The best order of 5 unequal ions in a quartic well

5 classical particles move on the x axis: 1 of kind A (charge q = 1, trap energy 0.25x⁴), 3 of kind B (charge q = 3, trap energy 0.75x⁴) and 1 of kind C (charge q = 9, trap energy 2.25x⁴). A pair at distance r adds qq′/r. Find the order in the ground state, and enclose its energy E₀.

Bounds, including the cost of other orders, are rounded outwards (lower ones down, upper ones up), and the closest rival's energy down and its slack up. Percentages come from the printed bounds.

In a fixed order each pair energy is convex in x′ − x, so it lies above its tangent at trial positions, a constant force qq′/r². The particles then decouple. With G the net force on one from the others, minimizing qx⁴/4 − Gx gives E ≥ E_trial − Σ [qx⁴/4 − Gx + ¾(G⁴/q)^(1/3)] for that whole order. Take BBBAC at −1.906, −1.114, −0.278, 0.385, 1.404. For each later particle, a row gives the distance, the pair energy and the force on that particle.
B₁ | 0.792, 11.363636, 14.348 | 1.628, 5.528256, 3.396 | 2.291, 1.309472, 0.572 | 3.31, 8.1571, 2.464
B₂ | 0.836, 10.76555, 12.877 | 1.499, 2.001334, 1.335 | 2.518, 10.722796, 4.258
B₃ | 0.663, 4.524887, 6.825 | 1.682, 16.052319, 9.544
A₄ | 1.019, 8.832188, 8.668
particle | G | qx³ | slack
B₁ | −20.78 | −20.773 | 8.5×10⁻⁷
B₂ | −4.122 | −4.147 | 2.9×10⁻⁵
B₃ | −0.096 | −0.064 | 0.00065
A₄ | 0.064 | 0.057 | 5.3×10⁻⁵
C₅ | 24.934 | 24.908 | 6.2×10⁻⁶
The rows' pair energies sum to 26.358464 + 23.48968 + 20.577206 + 8.832188, and the trap adds 19.805957. The minimum for BBBAC is therefore in [99.0627, 99.0635].

trial for BBBAC | lower | upper | gap/E₀
equal spacing 0.8 from −1.9, matched to the equilibrium | 80 | 101 | 21%
equilibrium rounded to 0.1 | 95.8 | 99.2 | 3.4%
equilibrium rounded to 0.01 | 98.71 | 99.07 | 0.36%
equilibrium rounded to 0.001 | 99.06278 | 99.06350 | 0.00073%

The closest rival, ABBBC, taken at −2.21, −1.6, −0.8, 0.08, 1.4, has the unbalanced forces −0.04, 0.099, −0.093, −0.115, 0.069, so it can't go below its energy less its slack, 99.240 − 0.039 = 99.201. Certifying all 10 orders (up to reflection) at their equilibria, in interval arithmetic, took 0.02 s.
rank | order | spacings | E, at least
1 | BBBAC | 0.79, 0.84, 0.66, 1.02 | 99.06348
2 | ABBBC | 0.61, 0.80, 0.88, 1.32 | 99.239
3 | BBABC | 0.79, 0.60, 0.62, 1.30 | 99.393
4 | ACBBB | 1.00, 1.36, 0.87, 0.81 | 99.465
5 | BABBC | 0.57, 0.57, 0.87, 1.31 | 99.670
6 | BBACB | 0.82, 0.66, 1.07, 1.22 | 101.37
7 | ABBCB | 0.62, 0.84, 1.39, 1.23 | 101.53
8 | BABCB | 0.58, 0.60, 1.37, 1.22 | 101.88
9 | ABCBB | 0.63, 1.25, 1.36, 0.83 | 102.38
10 | BACBB | 0.61, 0.98, 1.35, 0.83 | 102.53
The first equilibrium's energy is at most 99.06349. So 99.06348 ≤ E₀ ≤ 99.06349, and the ground state is BBBAC. Any inequivalent order costs at least 0.17 more, about 0.17% of E₀.